Randomly cut springs in a harmonic triangular bilayer: the zero-point energy

Atoms of mass 1 on the infinite triangular bilayer (one layer directly above the other) have one displacement x each. A site has 6 in-plane bonds and 1 interlayer bond. A bond costs ½K(x_i − x_j)², with K = 2 (in-plane) and 1 (interlayer). Independently, with probability 1/2, each bond is removed.
Bound the quantum ground-state energy per atom, e, with ħ = 1.

Bounds and ranges, including those in percent, are rounded outwards (lower ends down, upper ends up). Gaps and other percentages come from the printed bounds.

Let ξ = 1 or 0 be the factor on a bond's stiffness, so that ξ_k = ⟨ξᵏ⟩ = 1/2 for every k ≥ 1. With D the force-constant matrix in mass-weighted coordinates, e = ½ tr √D per atom. This is 1.75433 to 1.75436 if every ξ = 1, and 0 if every ξ = 0. It is jointly concave in the ξ's and, as a trace norm, jointly convex in their square roots. By Jensen's inequality, the uniform crystal with ξ = 1/2 gives e ≤ 1.241, and that with ξ = 1/4 = ⟨√ξ⟩² gives e ≥ 0.877. The latter is also the energy of two pure domains, up to rounding.

At most μ₀ = 1 mode per atom can have ω > 0. The moments μ_k = tr Dᵏ per atom are sums over closed walks on the springs. Staying on one has the weight K(1/m_i + 1/m_j), and stepping to another at the same atom ±K/m. Using one bond j times brings a factor ξ_j:
μ₁ = 13ξ₁ = 13/2
μ₂ = 50ξ₂ + 144ξ₁² = 61
μ₃ = 196ξ₃ + 1656ξ₁ξ₂ + 1224ξ₁³ = 665
μ₄ = 776ξ₄ + 8640ξ₁ξ₃ + 4752ξ₂² + 29760ξ₁²ξ₂ + 6576ξ₁⁴ = 7867
μ₅ = 3088ξ₅ + 42720ξ₁ξ₄ + 51600ξ₂ξ₃ + 199440ξ₁²ξ₃ + 216720ξ₁ξ₂² + 335760ξ₁³ξ₂ − 480ξ₁⁵ = 98114

Now 2e sums ω over the modes, and μ_k sums ω²ᵏ. By Hölder's inequality, e ≤ ½√(μ₀μ₁) ≤ 1.2748 and e ≥ ½√(μ₁³/μ₂) ≥ 1.0609. Polynomials that are nonnegative for ω ≥ 0 and have no odd power beyond ω, summed over the modes, do better:
(ω − 1.5)²(ω − 3.5)²(ω² + 10ω + 30.25) = ω⁶ − 34.25ω⁴ + 576.4375ω² − 1312.5ω + 833.765625 ≥ 0, so 2625e ≤ 833.765625μ₀ + 576.4375μ₁ − 34.25μ₂ + μ₃, or e ≤ 1.2025.
ω(ω − 3)⁴(ω³ + 12ω² + 52.2ω + 86.4) = ω⁸ − 37.8ω⁶ + 567ω⁴ − 5103ω² + 6998.4ω ≥ 0, so 13996.8e ≥ 5103μ₁ − 567μ₂ + 37.8μ₃ − μ₄, or e ≥ 1.1325.

Such polynomials with n double roots need the moments up to μ_2n, and the best roots are Gauss nodes. The moments are exact, from an expansion in the fluctuations of ξ with the listed number of terms.
n | μ_2n/μ_(2n−1) | terms | e ≥ | e ≤ | gap/upper bound | seconds from n − 1 to n
2 | 11.8 | 307 | 1.144 | 1.201 | 4.7% | 0.003
3 | 13.0 | 4128 | 1.1666 | 1.1900 | 2.0% | 0.01
4 | 13.6 | 52939 | 1.1747 | 1.1867 | 1.0% | 0.2
5 | 14.1 | 665612 | 1.1783 | 1.1854 | 0.60% | 3
In all, 1.1783 ≤ e ≤ 1.1854.

The random mixture lies 34.3% to 35.2% above two pure domains. At other probabilities, with n = 4:
probability | μ₁ | μ₂ | e ≥ | e ≤ | excess over domains
0.1 | 11.7 | 161.64 | 1.6538 | 1.6575 | 4.7% to 5.0%
0.25 | 9.75 | 118.5 | 1.4940 | 1.4988 | 13.5% to 14.0%
0.75 | 3.25 | 21.5 | 0.7162 | 0.7423 | 63.2% to 69.3%
0.9 | 1.3 | 6.44 | 0.31881 | 0.32097 | 81.7% to 83.0%